Ground-state bootstrap of a triangle of quartic oscillators

On the whole of ℝ³, with ħ = 1, H = 0.5p_x² + 0.5p_y² + 0.125p_z² + V and
  V = 0.5(x² + y² + z²) + 0.25(x⁴ + y⁴ + z⁴) + 0.25[(x − y)⁴ + (x − z)⁴ + (y − z)⁴].
Bound the ground energy E₀ on both sides.

Bounds, including derived ones, are rounded outwards (lower ones down, upper ones up). Widths and growth factors come from the printed numbers, and keep two significant digits.

Expanded, V = 0.75x⁴ − x³y − x³z + 1.5x²y² + 1.5x²z² − xy³ − xz³ + 0.75y⁴ − y³z + 1.5y²z² − yz³ + 0.75z⁴ + 0.5x² + 0.5y² + 0.5z². The ground state is invariant under (x, y, z) → (−x, −y, −z) and (x, y) → (y, x). The partial derivatives of V are
  V_x = 3x³ − 3x²y − 3x²z + 3xy² + 3xz² − y³ − z³ + x
  V_y = −x³ + 3x²y − 3xy² + 3y³ − 3y²z + 3yz² − z³ + y
  V_z = −x³ + 3x²z − 3xz² − y³ + 3y²z − 3yz² + 3z³ + z
Stationarity, ⟨[H, O]⟩ = 0, gives
  O = xp_x: ⟨p_x²⟩ = 3⟨x⁴⟩ − 3⟨x³y⟩ − 3⟨x³z⟩ + 3⟨x²y²⟩ + 3⟨x²z²⟩ − ⟨xy³⟩ − ⟨xz³⟩ + ⟨x²⟩
  O = zp_z: ⟨p_z²⟩ = −4⟨x³z⟩ + 12⟨x²z²⟩ − 12⟨xz³⟩ − 4⟨y³z⟩ + 12⟨y²z²⟩ − 12⟨yz³⟩ + 12⟨z⁴⟩ + 4⟨z²⟩
  O = 0.25xp_z − zp_x: −0.25⟨x⁴⟩ − 2.25⟨x³z⟩ + 3⟨x²yz⟩ + 2.25⟨x²z²⟩ − 0.25⟨xy³⟩ − 2.25⟨xy²z⟩ − 0.75⟨xyz²⟩ − 2.25⟨xz³⟩ + ⟨y³z⟩ + ⟨z⁴⟩ − 0.75⟨xz⟩ = 0
  O = 0.25yp_z − zp_y: −0.25⟨x³y⟩ + ⟨x³z⟩ − 2.25⟨x²yz⟩ + 3⟨xy²z⟩ − 0.75⟨xyz²⟩ − 0.25⟨y⁴⟩ − 2.25⟨y³z⟩ + 2.25⟨y²z²⟩ − 2.25⟨yz³⟩ + ⟨z⁴⟩ − 0.75⟨yz⟩ = 0
So E₀ = ⟨ε⟩, with ε = 2.25x⁴ − 3x³y − 3x³z + 4.5x²y² + 4.5x²z² − 3xy³ − 3xz³ + 2.25y⁴ − 3y³z + 4.5y²z² − 3yz³ + 2.25z⁴ + x² + y² + z².

Every state has ⟨O†O⟩ ≥ 0, and the ground state also has ⟨O†[H, O]⟩ ≥ 0, as O cannot lower its energy. For O = ∂_x + W, with a polynomial W, these are ⟨P⟩ ≥ 0 and ⟨N⟩ ≥ 0, where
  P = xV_x + W² − W_x, N = ½V_xx − 2WV_x + 0.5W_x² + 0.5W_y² + 0.125W_z², and likewise in the other variables, with their own ⟨p²⟩ from above as the first term of P.

From below:
  O = ∂_x + 1.6x − 0.2y − 0.3z: P₁ = 3x⁴ − 3x³y − 3x³z + 3x²y² + 3x²z² − xy³ − xz³ + 3.56x² − 0.64xy − 0.96xz + 0.04y² + 0.12yz + 0.09z² − 1.6
  O = ∂_y − 0.2x + 1.6y − 0.3z: P₂ = −x³y + 3x²y² − 3xy³ + 3y⁴ − 3y³z + 3y²z² − yz³ + 0.04x² − 0.64xy + 0.12xz + 3.56y² − 0.96yz + 0.09z² − 1.6
  O = ∂_z − 0.3x − 0.3y + 3.1z: P₃ = −4x³z + 12x²z² − 12xz³ − 4y³z + 12y²z² − 12yz³ + 12z⁴ + 0.09x² + 0.18xy − 1.86xz + 0.09y² − 1.86yz + 13.61z² − 3.1
  ε − 0.5P₁ − 0.5P₂ − 0.125P₃ = 0.75x⁴ − x³y − x³z + 1.5x²y² + 1.5x²z² − xy³ − xz³ + 0.75y⁴ − y³z + 1.5y²z² − yz³ + 0.75z⁴ − 0.81125x² + 0.6175xy + 0.6525xz − 0.81125y² + 0.6525yz − 0.79125z² + 1.9875
This equals 1.7 + vᵀGv, where the positive pivots of G's Gaussian elimination show that it is a sum of squares:
  v = (z², yz, y², xz, xy, x², 1), G = [0.75, −0.5, 0.5, −0.5, −0.4, 0.5, −0.395625; −0.5, 0.5, −0.5, 0.4, 0.4, −0.4, 0.32625; 0.5, −0.5, 0.75, −0.4, −0.5, 0.5, −0.405625; −0.5, 0.4, −0.4, 0.5, 0.4, −0.5, 0.32625; −0.4, 0.4, −0.5, 0.4, 0.5, −0.5, 0.30875; 0.5, −0.4, 0.5, −0.5, −0.5, 0.75, −0.405625; −0.395625, 0.32625, −0.405625, 0.32625, 0.30875, −0.405625, 0.2875], pivots ≈ 0.75, 0.17, 0.25, 0.14, 0.094, 0.17, 0.0046
Hence E₀ ≥ 1.7.

From above:
  O = ∂_x + 2.36x − 0.203y − 0.342z: N₄ = −14.16x⁴ + 15.378x³y + 16.212x³z − 15.378x²y² − 3.27x²yz − 16.212x²z² + 5.938xy³ + 2.052xy²z + 1.218xyz² + 6.772xz³ − 0.406y⁴ − 0.684y³z − 0.406yz³ − 0.684z⁴ − 0.22x² − 2.594xy − 2.316xz + 1.5y² + 1.5z² + 3.320025
  O = ∂_y − 0.203x + 2.36y − 0.342z: N₅ = −0.406x⁴ + 5.938x³y − 0.684x³z − 15.378x²y² + 2.052x²yz + 15.378xy³ − 3.27xy²z + 1.218xyz² − 0.406xz³ − 14.16y⁴ + 16.212y³z − 16.212y²z² + 6.772yz³ − 0.684z⁴ + 1.5x² − 2.594xy − 0.22y² − 2.316yz + 1.5z² + 3.320025
  O = ∂_z − 0.342x − 0.342y + 4.17z: N₆ = −0.684x⁴ − 0.684x³y + 10.392x³z + 2.052x²yz − 27.072x²z² − 0.684xy³ + 2.052xy²z − 4.104xyz² + 27.072xz³ − 0.684y⁴ + 10.392y³z − 27.072y²z² + 27.072yz³ − 25.02z⁴ + 1.5x² − 2.316xz + 1.5y² − 2.316yz − 3.84z² + 2.7905765
  −ε − 0.26N₄ − 0.26N₅ − 0.15N₆ = 1.63976x⁴ − 2.43956x³y − 2.59608x³z + 3.49656x²y² + 0.00888x²yz + 3.77592x²z² − 2.43956xy³ + 0.00888xy²z − 0.01776xyz² − 2.71596xz³ + 1.63976y⁴ − 2.59608y³z + 3.77592y²z² − 2.71596yz³ + 1.85868z⁴ − 1.5578x² + 1.34888xy + 0.94956xz − 1.5578y² + 0.94956yz − 1.204z² − 2.144999475
This equals −2.66 + vᵀGv:
  v = (z², yz, y², xz, xy, x², 1), G = [1.85868, −1.35798, 0.917, −1.35798, −0.27, 0.917, −0.602; −1.35798, 1.94192, −1.29804, 0.26112, 0.338, −0.333, 0.47478; 0.917, −1.29804, 1.63976, −0.33356, −1.21978, 1.04, −0.7789; −1.35798, 0.26112, −0.33356, 1.94192, 0.33744, −1.29804, 0.47478; −0.27, 0.338, −1.21978, 0.33744, 1.41656, −1.21978, 0.67444; 0.917, −0.333, 1.04, −1.29804, −1.21978, 1.63976, −0.7789; −0.602, 0.47478, −0.7789, 0.47478, 0.67444, −0.7789, 0.515000525], pivots ≈ 1.9, 0.95, 0.77, 0.36, 0.068, 0.039, 0.019
Hence E₀ ≤ 2.66.

Give weight 1 to x, y and z and weight 2 to each momentum. Both conditions, for all O up to a total weight, and stationarity, for products of two such O, form a semidefinite program in the moments. Its least and greatest ⟨H⟩ bound E₀, and its duals are checked exactly. The width between the bounds is relative to the zero-point energy, E₀ − min V ≈ 1.98.

constraints | free moments | lower | upper | width | seconds
⟨V⟩ with position moments only | 13 | 0 | none | — | 0.03
weight 2, without ⟨O†[H, O]⟩ ≥ 0 | 12 | 1.72 | none | — | 0.04
weight 2 (13 operators) | 12 | 1.72 | 2.37 | 0.33 | 0.07
weight 3 (32 operators) | 32 | 1.9830 | 2.007 | 0.012 | 0.2
weight 4 (71 operators) | 65 | 1.9844993 | 1.98468 | 9.1×10⁻⁵ | 1
weight 5 (140 operators) | 129 | 1.98450474 | 1.98450491 | 8.6×10⁻⁸ | 8

Trial states give E₀ ≤ 2.055 (Hartree product) and E₀ ≤ 1.98450475 (24 oscillator states a variable). The bootstrap's upper bound passes the first at weight 3.

With constraints left out at weight 4, each bound's distance from the opposite end of the best interval, [1.98450474, 1.98450475], grows by the factor in brackets:

restriction | lower | upper
no product of two momenta | 1.984456 (×8.9) | 1.98472 (×1.2)
no O above weight 2 mixes variables | 1.949 (×6500) | 2.048 (×360)
no O above weight 2 mixes three variables | 1.9844975 (×1.3) | 1.98471 (×1.2)
⟨O†[H, O]⟩ ≥ 0 only to weight 3, stationarity kept | 1.9830 (×280) | 2.007 (×130)
no O of weight 4 acts on z | 1.98438 (×23) | 1.9879 (×19)

The same constraints bound other means. The further columns are uncertified.

mean of | certified at weight 4 | a loose optimum at weight 2, without ⟨O†[H, O]⟩ ≥ 0 | Hartree product state
x² | [0.27141, 0.27152] | 0.31 | 0.24
z² | [0.14973, 0.14977] | 0.17 | 0.13
xy | [0.05113, 0.05124] | 0.045 | 0 within 10⁻⁴
yz | [0.03537, 0.03541] | 0.032 | 0 within 10⁻⁴
x⁴ | [0.21019, 0.21029] | 0.13 | 0.17
p_x² | [0.98619, 0.98634] | 0.82 | 1.03

The covariance of x and y is in [0.05113, 0.05124], so they are correlated. O = 0.12x + 0.12y + z − 0.01x²z − 0.01y²z has zero mean, ⟨O[H, O]⟩ ≤ 0.1379 and ⟨O²⟩ ≥ 0.1741, so E₁ − E₀ ≤ 0.793 (diagonalization gives 0.791). The harmonic approximation min V + ½Σω, with min V ≈ 0 and ω ≈ 0.5, 1, 1, gives 1.25, which is provably too low.